Local-energy lower bounds in the S sector of charges −2, −1, +3 with masses 1, 6, 1

Particles 1, 2 and 3 have charges −2, −1, +3 and masses 1, 6, 1, and move in continuous space. With ħ = 1,
H = p₁²/2 + p₂²/12 + p₃²/2 − 6/r₁ − 3/r₂ + 2/r₁₂,
where r₁ and r₂ are measured from particle 3 and p₃ = −p₁ − p₂.
The S sector has L = 0 and even parity. Its continuum starts at E∞ = −9, the 1s energy of the pair (1, 3), whose reduced mass is 0.5. Bound the bottom E₁ of its spectrum from below without knowing any higher level, with gaps relative to the binding energy B = E∞ − E₁.

Bounds and the final range are rounded outwards (lower ends down, upper ends up). Gaps come from the printed numbers.

Barta's inequality. Take φ = exp(−S), which needn't be normalizable. Writing ψ = φf gives ⟨H⟩ = ∫ |φ|² Σᵢ|∇ᵢf|²/(2mᵢ) + ⟨Hφ/φ⟩, so E₁ is at least the infimum of the local energy Hφ/φ = V + Σᵢ(ΔᵢS − |∇ᵢS|²)/(2mᵢ). The poles of the potential V cancel if S's slope in each distance is exactly that pair's reduced mass times its attraction, here 0.5 × 6, (6/7) × 3 and −(6/7) × 2. That gives S₀ = 3r₁ + (18/7)r₂ − (12/7)r₁₂ and, with θᵢ the angle at particle i,
Hφ/φ = −102/7 + (36/7) cos θ₁ + (36/49) cos θ₂ − (54/7) cos θ₃.
This is least on a straight line, since a stationary triangle would need all three cosines' coefficients to share a strict sign. With particle 1, 2 or 3 in the middle it is −1308/49, −876/49 or −48/49, so E₁ ≥ −1308/49. Dropping the repulsion and p₃² gives −45, which is worse. From above, 126 Hylleraas terms give E₁ ≤ −10.1557, which sets the scale B ≈ 1.156.

Cubic corrections. Take S = S₀ + P/(ℓ² + r₁² + r₂²) with ℓ = 0.5, where the cubic P leaves those slopes unchanged wherever two particles meet. Hφ/φ is concave in P, so the best P solves a convex problem. Its terms were dropped one at a time, always the one least missed on a sample of triangles. The table admits them in the reverse order, and gives the best bound so far:
term added | E₁ ≥ | gap/B
r₁₂² | −1308/49 | 14
r₂(r₁² − r₁₂²) | −21.9 | 10
r₁³ | −20.01 | 8.5
r₁₂³ | −19.95 | 8.5
[r₁r₂(r₁ + r₂ − r₁₂) + r₁₂(r₁² + r₂²)/2] | −19.65 | 8.2
r₁(r₂² − r₁₂²) | −17.77 | 6.6
r₂³ | −16.56 | 5.5
r₁² | −15.98 | 5.0
r₂² | −15.71 | 4.8
r₁₂(r₁² − r₂²) | −15.71 | 4.8
With all the terms, ℓ = 0.3 gives −16.47, ℓ = 1 gives −15.87 and ℓ = 3 gives −20.6.

Certificates. Clearing denominators turns Hφ/φ − E into a polynomial of degree 11, and its Bernstein coefficients are checked to be nonnegative on boxes of size and shape that cover all triangles, however large. With P's coefficients rounded, which can cost a little,
P = 0.69r₁₂² − 0.99r₂(r₁² − r₁₂²) proves E₁ ≥ −21.9;
P = 0.66r₁₂² − 2.5r₁³ − 0.82r₁₂³ − 1.8r₁(r₂² − r₁₂²) − 1.8r₂(r₁² − r₁₂²) + 2.7[r₁r₂(r₁ + r₂ − r₁₂) + r₁₂(r₁² + r₂²)/2] proves E₁ ≥ −17.98;
P = 0.449r₁² + 0.369r₂² + 0.647r₁₂² − 2.17r₁³ − 1.16r₂³ − 1.17r₁₂³ − 2.08r₁(r₂² − r₁₂²) − 2.02r₂(r₁² − r₁₂²) + 2.58[r₁r₂(r₁ + r₂ − r₁₂) + r₁₂(r₁² + r₂²)/2] proves E₁ ≥ −15.74. On a few triangles, the local energy of S₀ compares as follows with that for the last P, whose three parts use the unrounded slopes:
r₁, r₂, r₁₂ | Hφ/φ for S₀ | S's three slopes | V | terms linear in S | quadratic term | Hφ/φ
0.2, 0.4, 0.2 | −26.7 | 2.98, 2.29, −0.249 | −27.50 | 35.16 | −19.45 | −11.79
0.2, 0.4, 0.4 | −14.6 | 2.97, 2.39, 0.479 | −32.5 | 34.3 | −14.6 | −12.8
0.2, 1, 1.2 | −1.0 | 3.24, 1.50, 0.743 | −31.3 | 34.3 | −9.9 | −6.9
0.4, 0.2, 0.2 | −17.9 | 1.98, 2.84, −0.238 | −20.000 | 24.455 | −13.912 | −9.457
0.4, 0.6, 0.8 | −8.5 | 2.40, 1.93, 1.03 | −17.5 | 11.4 | −9.4 | −15.5
0.6, 0.8, 1 | −10.9 | 1.90, 1.71, 1.14 | −11.75 | 5.91 | −7.59 | −13.43
1, 0.4, 0.8 | −15.1 | 0.610, 2.86, 1.03 | −11.0000 | 10.8854 | −7.3415 | −7.4561
1.2, 1.6, 2 | −10.9 | 1.67, 1.57, 1.03 | −5.9 | 2.3 | −6.1 | −9.7

What holds the cubic bound down at ℓ = 0.5. The dual optimum (uncertified) is a distribution over the triangles where Hφ/φ is least. Each row merges nearby triangles and shows the heaviest:
weight | r₁, r₂, r₁₂
44% | 0.410, 0.513, 0.747
21% | infinitely large, as 1.00 : 1.00 : ≈ 0 (flat)
19% | 0.217, 0.217, ≈ 0 (flat)
7% | 0.419, ≈ 0, 0.419 (flat)
6% | infinitely large, as ≈ 0 : 1.00 : 1.00 (flat)
3% | ≈ 0, 0.597, 0.597 (flat)
< 1% | all others

Higher degrees. Take S = S₀ + P/(ℓ² + r₁² + r₂²)ⁿ, with P of degree 2n + 1 and ℓ from a coarse scan:
n | coefficients | ℓ | E₁ ≥ | gap/B | seconds
1 | 10 | 0.5 | −15.71 | 4.8 | 0.5
2 | 40 | 0.8 | −10.768 | 0.53 | 4
3 | 98 | 0.5 | −10.2534 | 0.085 | 40
So −10.2534 ≤ E₁ ≤ −10.1557. The binding energy lies between 1.1557 and 1.2534.